15 particles with the inverse-cube repulsion 1/r³ in a periodic 2D cell

15 identical classical particles lie in a periodic cell of area 15, which is a rhombus with cos γ = 1/4. They and their images interact by v(r) = 1/r³. Enclose e₀, the least value of the energy per particle e.

Bounds, including those on the frustration, are rounded outwards (lower ones down, upper ones up). Gaps come from the printed bounds.

The edges are 3.936, 3.936, and the wave exp(2πik·x) with indices (n₁ n₂) has k² = q/29.047, where q = 2n₁² + 2n₂² − n₁n₂. Take Ewald's split v = s + w with s = ∫ exp(−τr²) τ^(1/2) dτ/Γ(3/2) over τ > π, and let a hat denote the Fourier transform. Then e = b + ½ Σ s(r) + ½ Σ m ŵ(k). The first sum is over a particle's partners and images, averaged over particles, and the second over k ≠ 0, with m = |Σ exp(2πik·x)|²/225. The constant is b = [ŵ(0) − w(0)]/2 = 4.18879. Both sums are nonnegative, so e₀ ≥ 4.188.

A Bravais lattice fits if its reciprocal basis has integer indices with determinant ±15. The best found are:
basis | q | first three r (partners) | ½ Σ s | ½ Σ m ŵ | e, at most
(1 4) (4 1) | 30, 30 | 1.016 (4), 1.245 (2), 1.607 (2) | 0.18279 | 0.11694 | 4.4886
(3 3) (1 −4) | 27, 38 | 0.964 (2), 1.144 (4), 1.78 (4) | 0.1893 | 0.1198 | 4.4979
(3 3) (2 −3) | 27, 32 | 0.964 (2), 1.05 (2), 1.312 (2) | 0.20412 | 0.12790 | 4.5209
(1 −3) (4 3) | 23, 38 | 0.89 (2), 1.144 (2), 1.312 (2) | 0.280 | 0.165 | 4.634
None of 304 numerical descents beats the first.

Following Delsarte and Yudin, move a function g(x) = Σ g_k cos(2πk·x)/15 from the first sum to the second. Both stay nonnegative if g lies below s summed over images and g_k ≥ −ŵ(k), and the bound rises by [g₀ − g(0)]/2. Linear programs find g, and Taylor bounds on boxes prove the inequality. Gaps are relative to the 0.300 between b and the upper bound. Unused waves have g_k = 0, so their ½ Σ m ŵ is dropped, which is listed for the best trial on the same scale. The relaxed (dual) optimum can give an unused wave an impossible m ≤ −0.002, and the first with k² < 5.5 is named.
q up to | waves | lower bound | gap | dropped | violated | seconds
8 | 16 | 4.230 | 86% | 39% | m(2 −1) = −0.37 | 0.2
18 | 30 | 4.315 | 58% | 39% | m(2 −2) = −0.56 | 0.3
32 | 58 | 4.4079 | 27% | 2.7% | m(5 1) = −0.018 | 0.4
62 | 102 | 4.4506 | 13% | under 0.1% | m(5 −2) = −0.29 | 0.5
95 | 158 | 4.4536 | 12% | under 0.1% | m(7 −1) = −0.012 | 0.7
138 | 230 | 4.4538 | 12% | under 0.1% | m(6 −5) = −0.20 | 1.0
So 4.4538 ≤ e₀ ≤ 4.4886.

Some waves of the best certificate, with m averaged over those related by symmetry (uncertified; 0 means zero within the solvers' tolerance):
indices | number | q | k | ŵ | ŵ + g_k | m, relaxed | m, trial
(1 0) | 4 | 2 | 0.262 | 4.83 | 5.47 | 0 | 0
(1 1) | 2 | 3 | 0.321 | 3.75 | 4.29 | 0 | 0
(1 −1) | 2 | 5 | 0.415 | 2.43 | 2.81 | 0 | 0
(3 1) | 4 | 17 | 0.765 | 0.333 | 0.273 | 0 | 0
(3 0) | 4 | 18 | 0.787 | 0.287 | 0.212 | 0 | 0
(2 −2) | 2 | 20 | 0.830 | 0.215 | 0.149 | 0 | 0
(3 2) | 4 | 20 | 0.830 | 0.215 | 0.130 | 0 | 0
(3 −1) | 4 | 23 | 0.890 | 0.141 | 0.0631 | 0 | 0
(3 3) | 2 | 27 | 0.964 | 0.0815 | 0 | 0.0026 | 0
(4 1) | 4 | 30 | 1.016 | 0.0545 | 0 | 0.12 | 1
(3 −2) | 4 | 32 | 1.050 | 0.0418 | 0 | 0.25 | 0
(4 0) | 4 | 32 | 1.050 | 0.0418 | 0 | 0.37 | 0
(4 2) | 4 | 32 | 1.050 | 0.0418 | 0 | 0.26 | 0
(4 −1) | 4 | 38 | 1.144 | 0.0191 | 0 | 0.20 | 0
(4 3) | 4 | 38 | 1.144 | 0.0191 | 0 | 0.30 | 0
(3 −3) | 2 | 45 | 1.245 | 0.00783 | 0 | 0.058 | 1
(5 1) | 4 | 47 | 1.272 | 0.00609 | 0.0021 | 0 | 0
(4 −2) | 4 | 48 | 1.285 | 0.00537 | 0.0054 | 0 | 0
(4 4) | 2 | 48 | 1.285 | 0.00537 | 0.011 | 0 | 0
(5 2) | 4 | 48 | 1.285 | 0.00537 | 0.0017 | 0 | 0
(5 5) | 2 | 75 | 1.607 | 0.000199 | 0.0050 | 0 | 1
Over all waves, and from unrounded values, the trial's ½ Σ (ŵ + g_k) m is 14% of the gap, with 14% from (5 5), and its pairs' s − g is the rest.

The infinite triangular crystal has e = 4.4464. This cell provably frustrates it, by between 0.0074 and 0.043 per particle.